Positive kernels for the spin-1 chain with Ising couplings 1/r², short-range XX bonds, single-ion anisotropy and short-range Ising bonds

Each site n ∈ ℤ has a spin Sₙ of length 1 (ħ = 1), and

H = Σₙ Σᵣ J(r) SᶻₙSᶻₙ₊ᵣ + Σₙ [0.25 (SˣₙSˣₙ₊₁ + SʸₙSʸₙ₊₁) − 0.5 (Sᶻₙ)² + 0.5 SᶻₙSᶻₙ₊₁],

with J(r) = 1/r² for every r ≥ 1. Bound the ground-state energy per site, e, with no cut-off on the range.

Bounds are rounded outwards (lower ones down, upper ones up), and each term of a lower bound is rounded down. Gaps and percentages come from the printed numbers.

For a block of ℓ adjacent spins with total spin T, let Q(ℓ) = (Tᶻ)² ≥ 0. Summed over positions, it holds each pair at distance r < ℓ with weight 2(ℓ − r), and each (Sᶻₙ)² with weight ℓ. Since J = 1, 1/4, 1/9, 1/16, 1/25, 1/36, … is convex, the numbers a(ℓ) = [J(ℓ − 1) − 2J(ℓ) + J(ℓ + 1)]/2 are positive: a(4) = 47/3600, a(5) = 37/7200, a(6) ≈ 0.00243, a(7) ≈ 0.00129, …. Per site, the sum of a(ℓ)Q(ℓ) over ℓ ≥ 4 is ½G(0) (Sᶻₙ)² + Σᵣ G(r) SᶻₙSᶻₙ₊ᵣ, where G equals J for r ≥ 3 and continues inwards along a straight line, G(2) = 23/144, G(1) = 5/24 and G(0) = 37/144. G is called a positive kernel because this operator is nonnegative.

Taking that operator out of H leaves J − G = 19/24 at r = 1 and 13/144 at r = 2, the short-range terms, and the self-energy −(37/288) (Sᶻₙ)². This is the sum of the translates of

K = (31/48) (Sᶻ₁Sᶻ₂ + Sᶻ₂Sᶻ₃) + (13/144) Sᶻ₁Sᶻ₃ + (1/8) (Sˣ₁Sˣ₂ + Sʸ₁Sʸ₂ + Sˣ₂Sˣ₃ + Sʸ₂Sʸ₃) − (181/864) [(Sᶻ₁)² + (Sᶻ₂)² + (Sᶻ₃)²],

and so at least K's lowest level per site. The sectors of K begin at −1.166 for total Sᶻ = 0 (7 states), −1.84931 for ±1 (6), −0.380 for ±2 (3) and 217/288 ≈ 0.753 for ±3 (1). So e ≥ −1.8494.

A matrix-product state of bond dimension 16, with blocks of over 49 spins bounded piecewise by Cauchy–Schwarz, gives e ≤ −1.83547. It has ⟨Q(4)⟩ = 0.01, ⟨Q(5)⟩ = 0.99, ⟨Q(6)⟩ = 0.01, ⟨Q(7)⟩ = 0.99 and ⟨Q(12)⟩ = 0.01. Its Σ a(ℓ)⟨Q(ℓ)⟩ over 4 ≤ ℓ ≤ 49 is 0.0074, which is 53% of the gap from −1.83547 down to −1.8494.

Using only blocks with ℓ ≥ 6 gives G(0), …, G(4) ≈ 0.1011, 0.0889, 0.0767, 0.0644, 0.0522, so J − G ≈ 0.9111, 0.1733, 0.0467, 0.0103. Sharing each remaining term unevenly among its copies on five spins gives

K = 0.26 Sᶻ₁Sᶻ₂ + 0.44555 Sᶻ₂Sᶻ₃ + 0.44555 Sᶻ₃Sᶻ₄ + 0.26 Sᶻ₄Sᶻ₅ + 0.26 Sᶻ₁Sᶻ₃ − 0.3467 Sᶻ₂Sᶻ₄ + 0.26 Sᶻ₃Sᶻ₅ + 0.02335 Sᶻ₁Sᶻ₄ + 0.02335 Sᶻ₂Sᶻ₅ + 0.0103 Sᶻ₁Sᶻ₅ + 0.06 (Sˣ₁Sˣ₂ + Sʸ₁Sʸ₂) + 0.065 (Sˣ₂Sˣ₃ + Sʸ₂Sʸ₃) + 0.065 (Sˣ₃Sˣ₄ + Sʸ₃Sʸ₄) + 0.06 (Sˣ₄Sˣ₅ + Sʸ₄Sʸ₅) − 0.3 (Sᶻ₂)² + 0.0494 (Sᶻ₃)² − 0.3 (Sᶻ₄)².

The lowest sectors of K begin at −1.826 for total Sᶻ = 0, −1.8380 for ±1, −1.775 for ±2 and −1.736 for ±3. So e ≥ −1.8380 − 0.0002 (rounding of the couplings) = −1.8382.

Below, couplings that fit in a cluster are bounded by minimizing over density matrices with equal left and right marginals. The longer ones are each set to their least value, −J(r), or absorbed in a kernel that equals J at those distances. It is the straight line, or an optimized one that may hold any squares of weighted sums of 25 adjacent spins. A gap is the distance to −1.83547 as a fraction of that bound's depth below the infinite-temperature energy of −1/3.

spins | ΣJ beyond the cluster | bond by bond | gap | straight line | gap | optimized | gap | its time
3 | 0.39 | −2.160 | 22% | −1.8442 | 0.58% | −1.8368 | 0.089% | 0.1 s
4 | 0.28 | −2.159 | 22% | −1.8434 | 0.53% | −1.83598 | 0.034% | 0.2 s
5 | 0.22 | −2.034 | 13% | −1.8379 | 0.16% | −1.83563 | 0.011% | 0.6 s

Altogether −1.83563 ≤ e ≤ −1.83547. The lower bound comes from the table's optimized entry for five spins, by a separate certificate that is not printed. On five spins the optimized kernel leaves a gap of 0.00016, 1241 times smaller than the 0.19853 from bounding far bonds one by one. The kernels there, and the uncertified means of SᶻₙSᶻₙ₊ᵣ, are:

r | J | straight-line G | optimized G | mean with the optimized G | in the trial state
0 | – | 0.101 | 0.089 | – | –
1 | 1.0 | 0.089 | 0.084 | −0.992 | −0.992
2 | 0.25 | 0.077 | 0.075 | 0.989 | 0.989
3 | 0.11 | 0.064 | 0.064 | −0.989 | −0.989
4 | 0.063 | 0.052 | 0.052 | 0.989 | 0.989